Local energies for two electrons on the complete bipartite graph of 2 + 4 sites

The bonds ⟨ij⟩ are 1–3, 1–4, 1–5, 1–6, 2–3, 2–4, 2–5, 2–6. An up and a down electron hop with amplitude −t, and have energy U on the same site and V on bonded sites. Enclose the lowest eigenvalue E₀ for
  (a) t = 3; U = −8; V = −4
  (b) t = 2; U = 6; V = −1
  (c) t = 3; U = 4; V = −2

Bounds are rounded outwards (lower ones down, upper ones up). Percentages come from the rounded numbers as printed.

(a) Let ψ depend on the particles' sites, in the order named. No off-diagonal element is positive, so by Perron–Frobenius some ground state is nonnegative and has every symmetry. Up to the site permutations (3 4 5 6), (1 2) and (3 4), and exchanging the electrons, the amplitudes (with their weights) are ψ₁ on [1,1] (2), ψ₂ on [1,2] (2), ψ₃ on [1,3] (16), ψ₄ on [3,3] (4), ψ₅ on [3,4] (12). The weight w counts the configurations that share an amplitude. H is symmetric for the squared norm Σ wψ², and ⟨H⟩ = Σ wψ(Hψ)/Σ wψ². On the amplitudes, H acts as
  (Hψ)₁ = −8ψ₁ − 24ψ₃
  (Hψ)₂ = −24ψ₃
  (Hψ)₃ = −3ψ₁ − 3ψ₂ − 4ψ₃ − 3ψ₄ − 9ψ₅
  (Hψ)₄ = −12ψ₃ − 8ψ₄
  (Hψ)₅ = −12ψ₃
The row sums are −32, −24, −22, −20, −12, so E₀ ≥ −32 (Gershgorin).

For any positive ψ, the lowest level is a weighted average of the entry-by-entry ratios Hψ/ψ, as the overlap of ψ with that nonnegative ground state shows. So the least ratio is a lower bound (Barta), while ⟨H⟩ is an upper bound. ψ = (5, 4, 3, 3, 2) gives Hψ = (−112, −72, −66, −60, −36), with ratios −22.4, −18, −22, −20, −18. The least gives E₀ ≥ −112/5 = −22.4, and ⟨H⟩ = (−1120 − 576 − 3168 − 720 − 864)/(50 + 32 + 144 + 36 + 48) = −104/5 = −20.8.

ψ = (13, 8, 7, 7, 4) gives Hψ = (−272, −168, −148, −140, −84), with ratios of about −20.92, −21, −21.14, −20, −21. The least gives E₀ ≥ −148/7 ≥ −21.1429, and ⟨H⟩ = (−7072 − 2688 − 16576 − 3920 − 4032)/(338 + 128 + 784 + 196 + 192) ≤ −20.9328.

ψ = (74, 46, 40, 37, 23) gives Hψ = (−1552, −960, −838, −776, −480), with ratios of about −20.97, −20.87, −20.95, −20.97, −20.87. The least gives E₀ ≥ −776/37 ≥ −20.9730, and ⟨H⟩ = (−229696 − 88320 − 536320 − 114848 − 132480)/(10952 + 4232 + 25600 + 5476 + 6348) ≤ −20.9409.

Hence −20.9730 ≤ E₀ ≤ −20.9409, a gap of 0.25% of the trial energy's depth below the best unsymmetrized configuration (at −8). Numerically (uncertified) E₀ ≈ −20.9411, so the lower bound has over 99% of the slack.

(b) Now
  (Hψ)₁ = 6ψ₁ − 16ψ₃
  (Hψ)₂ = −16ψ₃
  (Hψ)₃ = −2ψ₁ − 2ψ₂ − ψ₃ − 2ψ₄ − 6ψ₅
  (Hψ)₄ = −8ψ₃ + 6ψ₄
  (Hψ)₅ = −8ψ₃
The row sums are −10, −16, −13, −2, −8, so E₀ ≥ −16.

ψ = (4, 6, 4, 2, 3) gives Hψ = (−40, −64, −46, −20, −32), with ratios of about −10, −10.67, −11.5, −10, −10.67. The least gives E₀ ≥ −23/2 = −11.5, and ⟨H⟩ = (−320 − 768 − 2944 − 160 − 1152)/(32 + 72 + 256 + 16 + 108) = −1336/121 ≤ −11.0413.

ψ = (14, 20, 14, 7, 10) gives Hψ = (−140, −224, −156, −70, −112), with ratios of about −10, −11.2, −11.14, −10, −11.2. The least gives E₀ ≥ −56/5 = −11.2, and ⟨H⟩ = (−3920 − 8960 − 34944 − 1960 − 13440)/(392 + 800 + 3136 + 196 + 1200) ≤ −11.0454.

ψ = (34, 52, 36, 17, 26) gives Hψ = (−372, −576, −398, −186, −288), with ratios of about −10.94, −11.08, −11.06, −10.94, −11.08. The least gives E₀ ≥ −144/13 ≥ −11.0770, and ⟨H⟩ = (−25296 − 59904 − 229248 − 12648 − 89856)/(2312 + 5408 + 20736 + 1156 + 8112) ≤ −11.0526.

Hence −11.0770 ≤ E₀ ≤ −11.0526, a gap of 0.24% of the trial energy's depth below the best unsymmetrized configuration (at −1). Numerically E₀ ≈ −11.0528, so the lower bound has over 99% of the slack.

(c) Now
  (Hψ)₁ = 4ψ₁ − 24ψ₃
  (Hψ)₂ = −24ψ₃
  (Hψ)₃ = −3ψ₁ − 3ψ₂ − 2ψ₃ − 3ψ₄ − 9ψ₅
  (Hψ)₄ = −12ψ₃ + 4ψ₄
  (Hψ)₅ = −12ψ₃
The row sums are −20, −24, −20, −8, −12, so E₀ ≥ −24.

ψ = (4, 4, 3, 2, 2) gives Hψ = (−56, −72, −54, −28, −36), with ratios −14, −18, −18, −14, −18. The least gives E₀ ≥ −18, and ⟨H⟩ = (−448 − 576 − 2592 − 224 − 864)/(32 + 32 + 144 + 16 + 48) = −294/17 ≤ −17.2941.

ψ = (16, 19, 14, 8, 10) gives Hψ = (−272, −336, −247, −136, −168), with ratios of about −17, −17.68, −17.64, −17, −16.8. The least gives E₀ ≥ −336/19 ≥ −17.6843, and ⟨H⟩ = (−8704 − 12768 − 55328 − 4352 − 20160)/(512 + 722 + 3136 + 256 + 1200) ≤ −17.3896.

ψ = (65, 80, 58, 33, 40) gives Hψ = (−1132, −1392, −1010, −564, −696), with ratios of about −17.42, −17.4, −17.41, −17.09, −17.4. The least gives E₀ ≥ −1132/65 ≥ −17.4154, and ⟨H⟩ = (−147160 − 222720 − 937280 − 74448 − 334080)/(8450 + 12800 + 53824 + 4356 + 19200) ≤ −17.3951.

Hence −17.4154 ≤ E₀ ≤ −17.3951, a gap of 0.13% of the trial energy's depth below the best unsymmetrized configuration (at −2). Numerically E₀ ≈ −17.3954, so the lower bound has 99% of the slack.